A Delsarte–Yudin test of 24 mutually unbiased bases in dimension 23 as a ground state of 1/(r² + 1) on ℂP²²

N = 552 pure states of a system with 23 levels act as classical particles. Unit vectors x and y have the distance r = √(1 − |⟨x,y⟩|²). The energy E sums 1/(r² + 1) over all 152076 pairs, and E₀ is its minimum. The candidate is all 24 mutually unbiased bases that are known to exist here.

Bounds are rounded outwards (lower ones down, upper ones up).

A vector is orthogonal to the 22 others of its basis, and has squared overlap 1/23 with the 529 in other bases.

With t = |⟨x,y⟩|², a pair has f(t) = 1/(2 − t). The zonal polynomials of ℂP²² are P₁ = (23t − 1)/22, P₂ = (300t² − 48t + 1)/253, P₃ = (2925t³ − 975t² + 75t − 1)/2024, … Decimals are calculated from unrounded values, and then rounded.
t | partners n | f | P₁ | P₂ | P₃
0 | 22 | 1/2 | −1/22 | 1/253 | −1/2024
1/23 | 529 | 23/45 | 0 | −25/12167 | 91/279841
So E/N = ½ Σ n f = 6331/45. The candidate's structure factors S_k = 1 + Σ n P_k are S₁ = 0, S₂ = 0, S₃ = 2457/2116, so it's a 2-design. Any configuration's S_k are sums of squares, and for h = Σ c_k P_k,
2E/N = 552c₀ − h(1) + Σ n (f − h) + Σ_(k≥1) c_k S_k.
A bound needs h ≤ f and c₁, c₂, … ≥ 0.

Equality needs h to touch f at each of the candidate's values of t, tangentially except at 0. That takes degree 2, which the design's strength covers. The divided differences of f at 0, 1/23, 1/23 are
order 0: 1/2, 23/45, 23/45
order 1: 23/90, 529/2025
order 2: 529/4050
Newton's products expand as
t = 1/23 + (22/23) P₁
t(t − 1/23) = 11/6348 + (1474/13225) P₁ + (253/300) P₂
So h = 24851/48600 + (13112/50625) P₁ + 0.1101539095 P₂. The slack f − h = (529/4050)t(t − 1/23)²/(2 − t) is nonnegative on [0, 1).

Hence E₀/N ≥ (552c₀ − h(1))/2 = (552 × 24851/48600 − 1783/2025)/2. Both slack sums vanish exactly on the candidate, so it is a ground state, and 140.688888 ≤ E₀/N ≤ 140.688889. Newton's products have no negative coefficient on P₁, P₂, …, so the proof works for every f with nonnegative derivatives: the candidate is universally optimal in Cohn and Kumar's sense.

Lower degrees give 140.6862 (degree 1, contacts at 0.042).